Barta's bound for the Heisenberg model on a 15-site fragment of the square lattice

For 15 spins 1/2, H = Σ Sᵢ·Sⱼ over 20 bonds: 1–2, 2–3, 2–5, 3–6, 4–5, 4–7, 5–6, 5–8, 6–9, 7–8, 7–10, 8–9, 8–11, 9–12, 10–11, 11–12, 11–13, 12–14, 13–14, 13–15. Bound the lowest energy E with total Sᶻ = 1/2, and the step from E to the lowest energy with Sᶻ = 3/2.

Bounds are rounded outwards (lower ones down, upper ones up) unless marked “about”. Errors and the step's range come from the printed bounds.

Rotating the sublattice {2,4,6,8,10,12,13} by π about z (Marshall) makes every exchange element −1/2, so E ≥ min Hψ/ψ for any ψ > 0 on the 6435 configurations with 7 spins down. By Lieb–Mattis the ground state has spin (8 − 7)/2 = 1/2, so E is its energy. If a counts antiparallel bonds, ψ = 1 has Hψ/ψ = 5 − a. As a is at most 20 and averages 20×2×7×8/(15×14) = 32/3, −15 ≤ E ≤ −5.666.

Take ψ = tᵃ with t = 1.28. Exchanging an antiparallel bond's spins adds −½t^(the change in a) to the diagonal energy. The worst configuration at each a:
a | configurations | down spins of the worst | Hψ/ψ
20 | 1 | {2,4,6,8,10,12,13} | −5 − ½(2t⁻² + 6t⁻³ + 4t⁻⁴ + 6t⁻⁵ + 2t⁻⁶) ≥ −8.887
19 | 2 | {1,3,5,7,9,11,14} | −4.5 − ½(t⁻¹ + t⁻² + 6t⁻³ + 4t⁻⁴ + 5t⁻⁵ + 2t⁻⁶) ≥ −8.327
18 | 6 | {1,3,5,7,9,11,13} | −4 − ½(t + 1 + t⁻¹ + 3t⁻² + 4t⁻³ + 3t⁻⁴ + 4t⁻⁵ + t⁻⁶) ≥ −8.655
17 | 20 | {1,3,5,8,10,12,13} | −3.5 − ½(1 + 5t⁻¹ + 3t⁻² + 4t⁻³ + 2t⁻⁴ + 2t⁻⁵) ≥ −8.486
16 | 61 | {1,3,5,7,8,12,13} | −3 − ½(2t + 1 + 3t⁻¹ + 4t⁻² + 6t⁻³) ≥ −8.604
15 | 149 | {2,5,6,7,11,12,13} | −2.5 − ½(8 + 4t⁻¹ + 3t⁻³) ≥ −8.778
14 | 319 | {2,4,5,6,10,12,13} | −2 − ½(t⁶ + t + 2 + 3t⁻¹ + 3t⁻² + 4t⁻³) ≥ −8.881
13 | 614 | {1,3,4,8,9,11,13} | −1.5 − ½(2t² + 3t + 5 + 3t⁻¹) ≥ −8.731
12 | 973 | {1,3,7,8,9,11,13} | −1 − ½(t⁶ + 3t + 5 + 3t⁻¹) ≥ −8.791
11 | 1206 | {2,3,4,10,11,12,13} | −0.5 − ½(t⁶ + t³ + t² + 2t + 3 + 3t⁻¹) ≥ −8.519
10 | 1224 | {1,5,6,8,9,11,13} | −½(t⁵ + t³ + 3t² + 3t + 2) ≥ −8.145
9 | 950 | {1,2,4,5,8,11,13} | 0.5 − ½(t⁵ + 3t³ + t² + 3t + 1) ≥ −7.603
8 | 552 | {1,2,3,10,11,12,13} | 1 − ½(t⁶ + t⁵ + 2t³ + t² + 1 + 2t⁻¹) ≥ −7.115
7 | 227 | {2…6,13,14} | 1.5 − ½(t⁶ + t⁴ + 3t³ + t² + 1) ≥ −6.507
6 | 91 | {1,7…12} | 2 − ½(t⁶ + t⁵ + t⁴ + 2t³ + t²) ≥ −6.176
5 | 32 | {1,2,3,6,9,12,14} | 2.5 − ½(2t⁵ + 3t³) ≥ −4.082
4 | 8 | {1…6,15} | 3 − ½(t⁶ + t⁴ + t³ + t²) ≥ −2.409
So E ≥ −8.887. Raising t worsens the row a = 14, and lowering it a = 20. Numerically, those values of a hold 14% and 12% of the true state's weight.

For comparison, H is the sum of the stars of 2, 3 and 4 bonds around {2,4,6,8,10,12,13}, with the minima −(2 + 2)/4, −(3 + 2)/4 and −(4 + 2)/4, so E ≥ −2×1 − 4×1.25 − 1.5 = −8.5.

The eigenvector certifies −7.70440 ≤ E ≤ −7.70439. Barta's and Rayleigh's bounds, each optimized, with parameters counted after symmetry and errors relative to that upper end:
  tᵃ (1 parameter): −8.883 (15%) and −7.323 (5.0%)
  a factor per bond and site (19 parameters, 0.2 s): −8.329 (8.1%) and −7.509 (2.5%)
  + pairs at distance 2 (35 parameters, 0.3 s): −8.182 (6.2%) and −7.592 (1.5%)
  + all pairs (56 parameters, 1 s): −8.026 (4.2%) and −7.642 (0.81%)
Rayleigh's best t is about 1.419, and at its unrounded value Barta's bound is about −11.0.

With 6 spins down, such functions give [−7.628, −7.239]. So by them alone the step lies between −7.628 + 7.642 = 0.014 and −7.239 + 8.026 = 0.787. That sector's eigenvector certifies [−7.26595, −7.26594], and the two eigenvectors narrow the difference to [0.43844, 0.43846].